Bosons with three-body repulsion on the kagome lattice at filling 1/2

Each site of the infinite kagome lattice (corner-sharing triangles) holds any number of bosons, n = b†b. A site has 4 neighbours.
H = −Σ_⟨ij⟩ K_ij + Σ u_i, with K_ij = b_i†b_j + h.c. and u = −4n(n − 1) + 10n(n − 1)(n − 2).
Bound e, the lowest energy per site at mean density ⟨n⟩ = 1/2.

Bounds and percentage ranges are rounded outwards (lower ends down, upper ends up). Gaps and other percentages come from the printed numbers.

Anderson's bound writes H as a sum of overlapping cluster Hamiltonians h, each at least its lowest level. A chemical potential handles the density: replacing u by v = u + 6.47n shifts e by 3.235. Each h conserves N = Σ n, so small N can be diagonalized (levels at or near the minimum are rounded down, to certified floors). For the tail of large N, h is bounded by a sum of one-site floors, since ±K_ij ≤ n_i + n_j.
A bond has h = −K₁₂ + ¼(v₁ + v₂). On |1, 1⟩, |2, 0⟩ (symmetrized) it is [3.235, −2; −2, 1.235]. For N = 0…4 the lowest levels are 0, 0.618, −0.0011, 0.626, 1.6. For whole n the floor is 2.5n³ − 8.5n² + 6.6175n ≥ 10n − 20.765 on each end, so h ≥ 10N − 41.53, which is at least 8.47 from N = 5 on. So e ≥ −3.235 + 2 × (−0.0011) ≥ −3.238.

For the star of bonds around a site, let h be 0.55u + 3.05n at the centre, plus the mean of 0.45u + 2.7n − 2K over its 4 neighbours. For N = 0…7 the lowest levels are 0, 0.31, 0.06, 0.078, −0.0014, 0.051, 0.107, 0.295, and none is below 0.522 from there to N = 10. For whole n the floor is 5.5n³ − 18.7n² + 14.25n ≥ 5n − 12.3 on the centre and 1.125n³ − 3.825n² + 2.875n ≥ 5n − 10.55 on each of 4 tips, so h ≥ 5N − 54.5, which is at least 0.5 from N = 11 on. The stars add up to H with u replaced by u + 5.75n, so e ≥ −2.875 − 0.0014 ≥ −2.877.

Trial states bound e from above. The best Gutzwiller product of one-site states that was found without phase separation has probabilities P(0), P(1), … ≈ 0.640, 0.221, 0.138, 0.001, <0.001, … with |⟨b⟩| = 0.64. From its unrounded amplitudes, on-site energy −1.07 and hopping −1.654 give e ≤ −2.724. Products of clusters of 2 sites, holding 1/4 of the bonds, give −2.730. Those of 3 sites, holding 1/2 of the bonds, give −2.738. Gathering everything into a cluster product of density 1, with the rest empty, gives 1/2 × (−5.505), or e ≤ −2.752.

In the table, a cluster's bonds first have equal weights within a class, each with its share of its ends. Then each u, n and bond gets its own weight. The chemical potential is optimized for every entry. Sectors up to the listed N are certified one by one, on symmetric states, which hold the lowest level by Perron–Frobenius. A double star is a bond and every bond that touches it. A star's rim is the bonds among its tips. 'With all neighbours' adds every adjacent site, and all bonds among them. Gaps from the reweighted bounds to −2.752 are relative to T = 1.50, the size of the hopping energy in the phase-separated state.
clusters | sites | N ≤ | states in the largest sector | e ≥ (equal) | e ≥ (reweighted) | gap | seconds
bonds | 2 | 24 | 13 | −3.237 | −3.237 | 32% | 0.07
triangles | 3 | 8 | 10 | −3.001 | −3.001 | 17% | 0.04
stars | 5 | 13 | 194 | −2.879 | −2.876 | 8.3% | 0.3
stars with their rims | 5 | 13 | 386 | −2.888 | −2.873 | 8.1% | 0.6
double stars | 7 | 17 | 16597 | −2.848 | −2.841 | 5.9% | 9
bonds with all neighbours | 7 | 17 | 16597 | −2.858 | −2.841 | 5.9% | 11

Once averaged over the lattice's symmetries, a state has the same ⟨n⟩, ⟨u⟩ and ⟨K⟩ throughout each class, and reweighting exploits that. The optimum of the equally weighted bonds with all neighbours has these uncertified averages:
part | averages | its best share of the class's u or K
α: 2 sites of degree 4 | ⟨n⟩ = 0.46, ⟨u⟩ = −1.10 | 0.62
β: 1 site of degree 2 | ⟨n⟩ = 0.52, ⟨u⟩ = −1.30 | 0.13
γ: 4 sites of degree 2 | ⟨n⟩ = 0.53, ⟨u⟩ = −1.36 | 0.25
1 bond α–α | ⟨K⟩ = 0.73 | 0.25
2 bonds α–β | ⟨K⟩ = 0.79 | 0.26
4 bonds α–γ | ⟨K⟩ = 0.80 | 0.46
2 bonds γ–γ | ⟨K⟩ = 0.89 | 0.03
After reweighting, ⟨u⟩ = −1.22 on sites and ⟨K⟩ = 0.81 on bonds. Leaving the weights of n, of u or of the bonds unoptimized gives −2.852, −2.851 or −2.856. With all weights free, also making equivalent sites agree on every P(n) up to n = 4 adds nothing visible. At the reweighted optimum (−2.841) the 7-site cluster has N = 0 and 6 with weights 0.42 and 0.58. Thus −2.841 ≤ e ≤ −2.752, and the Gutzwiller bound is too high by 1.8% to 7.8% of T.

With the hopping scaled by s, using reweighted stars with their rims:
s | e ≥ | Gutzwiller e ≤ | its largest |⟨b⟩|
1/4 | −2.038 | −1.999 | 0
1/2 | −2.190 | −2.044 | 0.43
3/4 | −2.488 | −2.334 | 0.60
5/4 | −3.297 | −3.152 | 0.66
3/2 | −3.742 | −3.599 | 0.67
2 | −4.662 | −4.525 | 0.69
As e is concave in s, the true hopping energy at s = 1 is at least (−4.662 + 2.752)/1 = −1.91 and at most (−2.752 + 2.19)/0.5 = −1.124.